The shared triton in IHI⁻

In IHI⁻, let x be the part of the nuclei's displacement that changes sign when the triton moves from one I to the other, and y the accompanying part that does not, in mass-weighted units of 0.622 and 1.88 √u Å. In cm⁻¹, on the whole plane,

H = −43.6 ∂²/∂x² − 4.78 ∂²/∂y² + V(x) + 1010(y − x²)², V = 408x² + 72.6x⁴.

The surface was fitted to CCSD(T)/def2-TZVPPD energies near the valley, for |x| ≤ 1.25 (rms error 10 cm⁻¹); the rounded numbers define H. With other modes frozen and an approximate barrier, its splittings can be far from the molecule's. Bound the lowest levels that are even and odd in x, E₀ and E₁, and δ = E₁ − E₀. All claims are about this model, not about experiment.

Bounds, including intermediate ones and derived ones, are rounded outwards (lower ones down, upper ones up). Percentages and values of δ come from the printed numbers.

The valley y = x² has one minimum, at the centre. At each x, the motion in y is an oscillator with ground energy √(4.78·1010) ≥ 69.482. Replacing it by that number lowers H (Brattsev and Epstein's form of the Born–Oppenheimer bound). The remaining −43.6 d²/dx² + V has certified levels above 138.704 and 425.671, so E₀ and E₁ are at least 208.186 and 495.153.

The same oscillator state, f(x)exp(−a(y − x²)²/2) with a = √(1010/4.78), gives Born and Huang's upper bounds. Its dependence on x adds 2·43.6·ax² ≤ 1267.6x² to V, and the levels are at most 341.172 and 887.303. Holding the Gaussian at y = 0.12 instead turns V into 14.544 + 165.6x² + 1082.6x⁴, and gives 238.633 and 617.119.

For a convergent lower bound, set aside 0.05 of the spring as a fixed oscillator:

1010(y − x²)² = 50.5(y − 0.12)² + 959.5S² − (50.5/0.95)(x² − 0.12)², S = y − 0.12 − (x² − 0.12)/0.95.

V plus the negative term is about −4375.239 + 1004.02x² + 19.4421(x² − 15)². So H is two oscillators, with quanta 418.45 and 31.073, plus squares. Bazley and Fox's S² ≥ SPS, with P the projector on products of N states in x, of one parity, and L in y, and the like for the other square, leaves a finite matrix. The upper ends are Ritz values in (N + 1) × (L + 1) states. Past 8 × 6, each row is the tightest on E₀ of three sizes tried.

N × L | E₀ | E₁ | δ | time
3 × 2 | [−1580, 267] | [−1162, 609] | [−1429, 2189] | 20 ms
4 × 3 | [−714, 264] | [−297, 589] | [−561, 1303] | 30 ms
6 × 4 | [212, 248] | [543, 585] | [295, 373] | 30 ms
8 × 6 | [223, 241] | [556, 576] | [315, 353] | 40 ms
8 × 11 | [233.3, 236.1] | [568.5, 570.2] | [332.4, 336.9] | 70 ms
8 × 19 | [235.109, 235.187] | [569.678, 569.715] | [334.49, 334.61] | 200 ms
8 × 33 | [235.15945, 235.15965] | [569.70233, 569.70304] | [334.54268, 334.54359] | 500 ms

This passes the adiabatic lower bound at 6 × 4. Relative to the zero-point energy 235, that bound is off by 11%, Born and Huang's by 45% and the fixed Gaussian's by 1.5%. For this model of IHI⁻ with a triton, the best bounds above give 334.54268 ≤ δ ≤ 334.54359. Differences of one-sided bounds are not bounds: the valley alone gives δ ≈ 286.967 (too low), Born and Huang's state gives δ ≈ 546.131 (too high) and the fixed Gaussian gives δ ≈ 378.486 (too high).

Gaps and ratios use the printed bounds unless stated. Intermediate decimals and uncertified values are each rounded from full precision.